The order of the low levels of two electrons on charges 3/2, 1 and 3/2 (line, R = 1.25 bohr)

Two electrons move in the continuum around fixed point charges: X(1), X(2) and X(3) lie on a line in that order, with spacing R, where R = 1.25. In atomic units Ĥ = h₁ + h₂ + 1/r₁₂, with h = −∇²/2 − (3/2)/r_X(1) − 1/r_X(2) − (3/2)/r_X(3). Energies omit the Coulomb energy among the centres, 2·(3/2)/1.25 + (9/4)/2.5 = 3.3. The point group is D∞h, of whose rotations about the z axis only multiples of 45° are used to sort the states. Levels are numbered 1¹Σg⁺, 2¹Σg⁺, … in each sector. How much of their order can be proved?

Bounds are rounded outwards (lower ones down, upper ones up). Gaps come from the printed numbers.

The states of h below −0.379 are counted by the eigenvalues above 1 of its Birman–Schwinger kernel. Expanding that in 1518 Sturmians, with a bound on the rest, shows that eigenvalue number 31 is at most 0.968, so there are only 30: 6×σg + 4×σu + 4×πu + 2×πg + 2×δg + δu + φu. Gaussian orbitals |i⟩ approximate those, and 3×σg + πg + 2×σu + 2×πu + δg more allow for correlation. Bounds on their residuals prove h ≥ Σ eᵢ|i⟩⟨i| − 0.379(1 − P), where P projects on all 43. These are the main ones used below, with their radius about the centre of charge, their mean inverse distance from each kind of centre (which shows where they sit) and their e:

orbital | √⟨r²⟩ | ⟨1/r_X(1)⟩ | ⟨1/r_X(2)⟩ | e
1σg | 1.20 | 0.94 | 1.23 | −2.8731
1σu | 1.55 | 1.09 | 0.77 | −2.3055
1πu | 2.02 | 0.53 | 0.63 | −1.3705
2σg | 2.02 | 0.75 | 0.91 | −1.3538
3σg | 2.8 | 0.47 | 0.46 | −1.0655
1πg | 2.8 | 0.44 | 0.43 | −0.9036
2σu | 3.5 | 0.41 | 0.37 | −0.8911
1δg | 3.3 | 0.34 | 0.37 | −0.7675
2πu | 4.3 | 0.29 | 0.33 | −0.6937
4σg | 4.5 | 0.32 | 0.38 | −0.6553

Without repulsion a configuration has its bare energy, the sum of its e. A state with an electron outside P is only known to lie above −2.8731 − 0.379 = −3.2521, a ceiling on every bound from these orbitals. Bazley's projection restores part of the repulsion: by Cauchy–Schwarz, 1/r₁₂ is at least the operator that is (Q r₁₂ Q)⁻¹ on a set Q of configurations and 0 elsewhere, so that replacement lowers every level. Here Q holds all 1849 products, and the true Ĥ in the same space gives upper bounds (27 s). Each gap is relative to the level's distance below the one-electron ion at −2.873.

level | leading configuration (uncertified) | its bare energy | lower | upper | gap
1¹Σg⁺ | (1σg)² 93% | −2.8731 − 2.8731 = −5.7462 | −5.014 | −4.990 | 1.1%
1³Σu⁺ | 1σg 1σu 98% | −2.8731 − 2.3055 = −5.1786 | −4.693 | −4.687 | 0.33%
1¹Σu⁺ | 1σg 1σu 94% | −2.8731 − 2.3055 = −5.1786 | −4.334 | −4.287 | 3.3%
2¹Σg⁺ | (1σu)² 79% | −2.3055 − 2.3055 = −4.6110 | −3.972 | −3.939 | 3.1%
1³Πu | 1σg 1πu 96% | −2.8731 − 1.3705 = −4.2436 | −3.775 | −3.768 | 0.78%
1³Σg⁺ | 1σg 2σg 90% | −2.8731 − 1.3538 = −4.2269 | −3.734 | −3.726 | 0.94%
1¹Πu | 1σg 1πu 91% | −2.8731 − 1.3705 = −4.2436 | −3.710 | −3.695 | 1.8%
3¹Σg⁺ | 1σg 3σg 42% | −2.8731 − 1.0655 = −3.9386 | −3.607 | −3.587 | 2.8%
2³Σg⁺ | 1σg 3σg 89% | −2.8731 − 1.0655 = −3.9386 | −3.555 | −3.547 | 1.2%
4¹Σg⁺ | 1σg 3σg 43% | −2.8731 − 1.0655 = −3.9386 | −3.491 | −3.461 | 5.1%
2³Σu⁺ | 1σg 2σu 93% | −2.8731 − 0.8911 = −3.7642 | −3.457 | −3.450 | 1.2%
2¹Σu⁺ | 1σg 2σu 86% | −2.8731 − 0.8911 = −3.7642 | −3.440 | −3.426 | 2.5%
1¹Πg | 1σg 1πg 81% | −2.8731 − 0.9036 = −3.7767 | −3.424 | −3.417 | 1.3%
1³Πg | 1σg 1πg 88% | −2.8731 − 0.9036 = −3.7767 | −3.417 | −3.409 | 1.5%
1³Δg | 1σg 1δg 89% | −2.8731 − 0.7675 = −3.6406 | −3.330 | −3.323 | 1.6%
1¹Δg | 1σg 1δg 88% | −2.8731 − 0.7675 = −3.6406 | −3.329 | −3.321 | 1.8%
2³Πu | 1σg 2πu 85% | −2.8731 − 0.6937 = −3.5668 | −3.303 | −3.298 | 1.2%
2¹Πu | 1σg 2πu 75% | −2.8731 − 0.6937 = −3.5668 | −3.288 | −3.279 | 2.2%
3³Σg⁺ | 1σg 4σg 80% | −2.8731 − 0.6553 = −3.5284 | −3.274 | −3.267 | 1.8%

The same calculation puts every other level at −3.253 or above, so exactly 6·1 + 4·2 + 5·3 + 4·6 = 53 states lie lower, counting each level's spin and spatial degeneracy. The proved order is 1¹Σg⁺ < 1³Σu⁺ < 1¹Σu⁺ < 2¹Σg⁺ < 1³Πu < 1³Σg⁺ < 1¹Πu < 3¹Σg⁺ < 2³Σg⁺ < 4¹Σg⁺ < 2³Σu⁺ < 2¹Σu⁺ < {1¹Πg, 1³Πg} < {1³Δg, 1¹Δg} < 2³Πu < 2¹Πu < 3³Σg⁺, with overlapping enclosures in braces.

Separate Temple–Lehmann bounds with correlated Gaussians narrow 1¹Σg⁺ to [−4.99286684, −4.99286405], 1³Σu⁺ to [−4.68783050, −4.68782881] and 1¹Σu⁺ to [−4.29306669, −4.29306067].

Where one configuration makes up at least half of both a triplet and a singlet of the same symmetry, the best of these enclosures test Hund's rule. The means are those of the pure configuration in each spin:

configuration | levels | ⟨r₁₂⟩ | ⟨1/r₁₂⟩ | singlet − triplet | lower level
1σg 1σu | 1³Σu⁺, 1¹Σu⁺ | 2.23, 1.34 | 0.509, 0.995 | [0.39476212, 0.39476983] | triplet
1σg 1πu | 1³Πu, 1¹Πu | 2.31, 2.05 | 0.505, 0.630 | [0.058, 0.080] | triplet
1σg 2σu | 2³Σu⁺, 2¹Σu⁺ | 3.50, 3.48 | 0.340, 0.382 | [0.010, 0.031] | triplet
1σg 1πg | 1³Πg, 1¹Πg | 2.88, 2.85 | 0.412, 0.444 | [−0.015, 0.000] | undecided
1σg 1δg | 1³Δg, 1¹Δg | 3.31, 3.31 | 0.349, 0.358 | [−0.006, 0.009] | undecided
1σg 2πu | 2³Πu, 2¹Πu | 4.20, 4.17 | 0.292, 0.323 | [0.010, 0.024] | triplet